Bottom of the lowest band, from local energies, in a body-centred tetragonal lattice with space group I4₁md

A particle in the infinite continuum has H = −∇² + V, where

V = C₁ + 1.5 C₂
C₁ = cos x cos z − cos y sin z
C₂ = cos x cos y cos 2z

The coordinates are the phases bᵢ·r of the conventional cell's reciprocal basis, so ∇² = ∂x² + ∂y² + 0.75∂z², with energies in units of ħ²b₁²/2m. Reciprocal vectors G = (h, j, l) have integer entries with h + j + l even, and |G|² = h² + j² + 0.75l². Bound the least energy E₀, which is measured from V's mean.

Bounds are rounded outwards (lower ones down, upper ones up). Percentages come from the printed numbers.

Term by term V ≥ −(1×2 + 1.5×1) = −3.5, and subdividing the cell proves V ≥ v = −2.58. To improve on E₀ ≥ −2.58, write H = (∇ + ∇S)†·(∇ + ∇S) + ε, with S real and periodic. Here ε = V + ∇²S − |∇S|² is the local energy of exp(−S). The first term is nonnegative and annihilates exp(−S), so min ε ≤ E₀ ≤ max ε (Barta).

Build S from C₁ and C₂. Each symmetrized wave C below has −∇²C = tC, so its coefficient in ∇Cᵢ·∇Cⱼ is that in CᵢCⱼ times (tᵢ + tⱼ − t)/2.

wave | t | size at most
C₁ | 1.75 | 2
C₂ | 5 | 1
C₃ = cos x sin z + cos y cos z | 1.75 | 2
C₄ = cos 2x + cos 2y | 4 | 2
C₅ = cos x cos y sin 2z | 5 | 1
C₆ = cos 2x cos y cos z + cos x cos 2y sin z | 5.75 | 2
C₇ = cos 2x cos 2z − cos 2y cos 2z | 7 | 2
C₈ = cos x sin 3z − cos y cos 3z | 7.75 | 2
C₉ = cos 2x cos 2y | 8 | 1
C₁₀ = cos 2x cos y cos 3z − cos x cos 2y sin 3z | 11.75 | 2
C₁₁ = cos 4z | 12 | 1
C₁₂ = cos 2x cos 4z + cos 2y cos 4z | 16 | 2
C₁₃ = cos 2x cos 2y cos 4z | 20 | 1

C₁² = 1/2 + (1/4) C₄ − C₅ + (1/4) C₇, so |∇C₁|² = 7/8 − (1/16) C₄ + (3/4) C₅ − (7/16) C₇
C₁C₂ = (1/4) C₃ + (1/4) C₆ − (1/4) C₈ + (1/4) C₁₀, so ∇C₁·∇C₂ = (5/8) C₃ + (1/8) C₆ + (1/8) C₈ − (5/8) C₁₀
C₂² = 1/8 + (1/8) C₄ + (1/8) C₉ + (1/8) C₁₁ + (1/8) C₁₂ + (1/8) C₁₃, so |∇C₂|² = 5/8 + (3/8) C₄ + (1/8) C₉ − (1/8) C₁₁ − (3/8) C₁₂ − (5/8) C₁₃

For S = s₁C₁ + s₂C₂, ε has mean −0.875 s₁² − 0.625 s₂², and its terms include C₁ times 1 − 1.75 s₁ and C₂ times 1.5 − 5 s₂.

The coefficients 4/7 and 0.3 would make ∇²S cancel V. Tuned for a term-by-term estimate, S = 0.36 C₁ + 0.3 C₂ gives
ε = −0.16965 + 0.37 C₁ − 0.135 C₃ − 0.02565 C₄ − 0.0972 C₅ − 0.027 C₆ + 0.0567 C₇ − 0.027 C₈ − 0.01125 C₉ + 0.135 C₁₀ + 0.01125 C₁₁ + 0.03375 C₁₂ + 0.05625 C₁₃.
The waves add up to at most 1.7962 in size, so E₀ ≥ −1.966.

Tuned for the true minimum, S = 0.32 C₁ + 0.27 C₂ gives
ε = −0.1351625 + 0.44 C₁ + 0.15 C₂ − 0.108 C₃ − 0.0209375 C₄ − 0.0768 C₅ − 0.0216 C₆ + 0.0448 C₇ − 0.0216 C₈ − 0.0091125 C₉ + 0.108 C₁₀ + 0.0091125 C₁₁ + 0.0273375 C₁₂ + 0.0455625 C₁₃.
Subdivision proves −0.851 ≤ ε ≤ 0.67 everywhere.

Since min ε is concave in S, it can be maximized numerically, and then proved by subdivision. The listed waves join S in order of their terms' sizes in the last ε above. The shortfall is measured from the upper end of −0.3354 ≤ E₀ ≤ −0.3353, which Ritz's method and a Schur complement give in 607 fully symmetric functions (the ground state is positive, so it has that symmetry).

waves in S | rounded coefficients of C₁, C₂ | E₀ ≥ | relative shortfall | time
C₁ and C₂ | 0.31, 0.26 | −0.846 | 152% | 67 ms
+ C₃, C₁₀ | 0.46, 0.24 | −0.568 | 69% | 0.2 s
+ C₅, C₇, C₁₂ | 0.51, 0.25 | −0.479 | 43% | 2.2 s
+ C₄, C₆, C₈, C₉, C₁₁, C₁₃ | 0.48, 0.27 | −0.429 | 28% | 5.3 s
+ 13 more from the previous row's ε | 0.49, 0.26 | −0.394 | 18% | 1.1 s

Add one wave to C₁ and C₂ and optimize again, for six of the eleven others. C₃ with a rounded coefficient of −0.14 gives E₀ ≥ −0.635 (removing 41% of the shortfall), C₅ with −0.053 gives −0.738 (21%), C₁₀ with 0.021 gives −0.705 (28%), C₁₂ with 0.0065 gives −0.762 (16%) and C₁₃ with 0.0096 gives −0.769 (15%). C₇ removes little or nothing.

Second-order perturbation theory gives −1²×(1/2)/1.75 − 1.5²×(1/8)/5 ≈ −0.3420, which is provably too low, by about 2.0% of |E₀|.